A spin glass with unequal bonds on the kagome lattice, repeating every 18 sites

The infinite kagome lattice consists of the integer points (x, y) with x and y not both even, with metric R² = x² + xy + y². Spins σ = ±1 have H = −Σ J σσ′, with bonds on the pairs at R² = 1. The couplings have periods (6,0) and (0,4). A cell's sites are a (1,0), b (3,0), c (5,0), d (0,1), e (1,1), f (2,1), g (3,1), h (4,1), i (5,1), j (1,2), k (3,2), l (5,2), m (0,3), n (1,3), o (2,3), p (3,3), q (4,3), r (5,3). Two letters name a bond, which may cross into the next cell. Unless listed, J = 1.

Sample 1: J = −1 on dl; J = 2 on ao, bf, ch, ef, ej, gh, hi, hk, kp, pq; J = −3 on cr, de; J = 3 on ad, cm, di, gk, jn.
Sample 2: J = −1 on ao, ch, dl, lr, op, pq, qr; J = −2 on il, jn, lq; J = 2 on ad, an, bp, cm, hk, jm; J = −3 on di, hi; J = 3 on cr, ef, mn, mr.
Sample 3: J = −1 on bp, de, gk, lr, no; J = −2 on cr; J = 2 on ad, an, bq, ch, hi, il, op; J = −3 on dl, ej, fj, gh, jn; J = 3 on ci, fg, jm, kp, mr.
Sample 4: J = −1 on ao, de, ef, il, op; J = 2 on dl, jm, kp, lq; J = −3 on ad, fg; J = 3 on an, bp, ch, ci, cr, gk, ko, mr, no.

Bound each sample's ground-state energy per cell, E₀, over all configurations of the infinite lattice.

Per cell, E = −S + 2W, where S is the sum of the strengths |J|, and W is that sum over the broken (positive) terms. A loop with a negative product of J is frustrated: it must break a bond. If such loops are weighted so that those through each term add to at most its strength, their total weight is at most W. Those tried here repeat no letter, and loops must close in the infinite lattice.

Sample 1 has S = 60. Its shortest candidates have 3 terms (ade, cmr, dil), and the best weights give W ≥ 3. Breaking ae, dl, mr in every cell would pay for these, but gives bghcrq no break. Allowing up to 6, 7 terms (4, 17 candidates) gives 4, 5.
The certificate puts weight 1 on ade, cmr, dil, bghcrq, adefbpo. So E₀ ≥ −60 + 2·5 = −50.
Setting σ = +1 only on a, d, and reversing all spins with each step of (6,0) or (0,4), breaks ae, bp, bq, dl, mr, so W = 5 and E₀ = −50. The shortest loops proved 60% of W.

Sample 2 has S = 57. Its shortest candidates have 3 terms (ano, bpq, dil, jmn, kop, lqr), and the best weights give W ≥ 7. Breaking ao, bq, dl, jm, ko, lr in every cell would pay for these, but gives adicmn no break. Allowing up to 6 terms (8 candidates) gives 8.
The certificate puts weight 2 on jmn; 1 on ano, bpq, dil, kop, lqr, adicmn. So E₀ ≥ −57 + 2·8 = −41.
Setting σ = +1 only on c, i, m, n, o, q, r breaks an, bq, dl, jm, ko, qr, so W = 8 and E₀ = −41. The shortest loops proved 88% of W. A ground state can break terms with spare strength only at zero density, and here these are ad, ae, bf, bg, bp, ch, cm, cr, de, di, ef, ej, fg, fj, gh, gk, hi, hk, il, lq, mr.

Sample 3 has S = 64. Its shortest candidates have 3 terms (ade, ano, bpq, cmr, dil, jmn, lqr), and the best weights give W ≥ 7. Breaking ae, ao, bp, cm, di, lq, mn in every cell would pay for these, but gives hilrqpk no break. Allowing up to 6, 7, 8, 9 terms (8, 29, 71, 133 candidates) gives 7, 7, 7, 8.
The certificate puts weight 1 on ade, ano, bpq, cmr, dil, jmn, lqr, adlicrmjn. So E₀ ≥ −64 + 2·8 = −48.
Setting σ = −1 only on b, e, f, g, l, n, and reversing all spins with each step of (0,4), breaks ae, ao, bp, cm, il, lq, mn, so W = 8 and E₀ = −48. The shortest loops proved 88% of W. Strength is spare on bf, bg, bq, ch, ci, dl, ef, ej, fg, fj, gh, gk, hi, hk, jm, jn, ko, kp, mr, op.

Sample 4 has S = 62. Its shortest candidates have 3 terms (ano, bfg, dil, efj, kop), and the best weights give W ≥ 5. Breaking ao, bf, di, ef, op in every cell would pay for these, but gives dejmrl no break. Allowing up to 6 terms (10 candidates) gives 7.
The certificate puts weight 1 on ano, bfg, kop, adicmn, dejmrl, fgkonj, hilqpk. So E₀ ≥ −62 + 2·7 = −48.
Setting σ = +1 only on d, f, j, m, and reversing all spins with each step of (6,0), breaks ao, bf, ej, il, jn, mn, op, so W = 7 and E₀ = −48. The shortest loops proved 71% of W. Strength is spare on ad, ae, an, bp, bq, ch, ci, cr, dl, ef, fg, gh, gk, jm, ko, lq, mr, no, qr.

All this took 0.3 s, with the cell's loops already listed.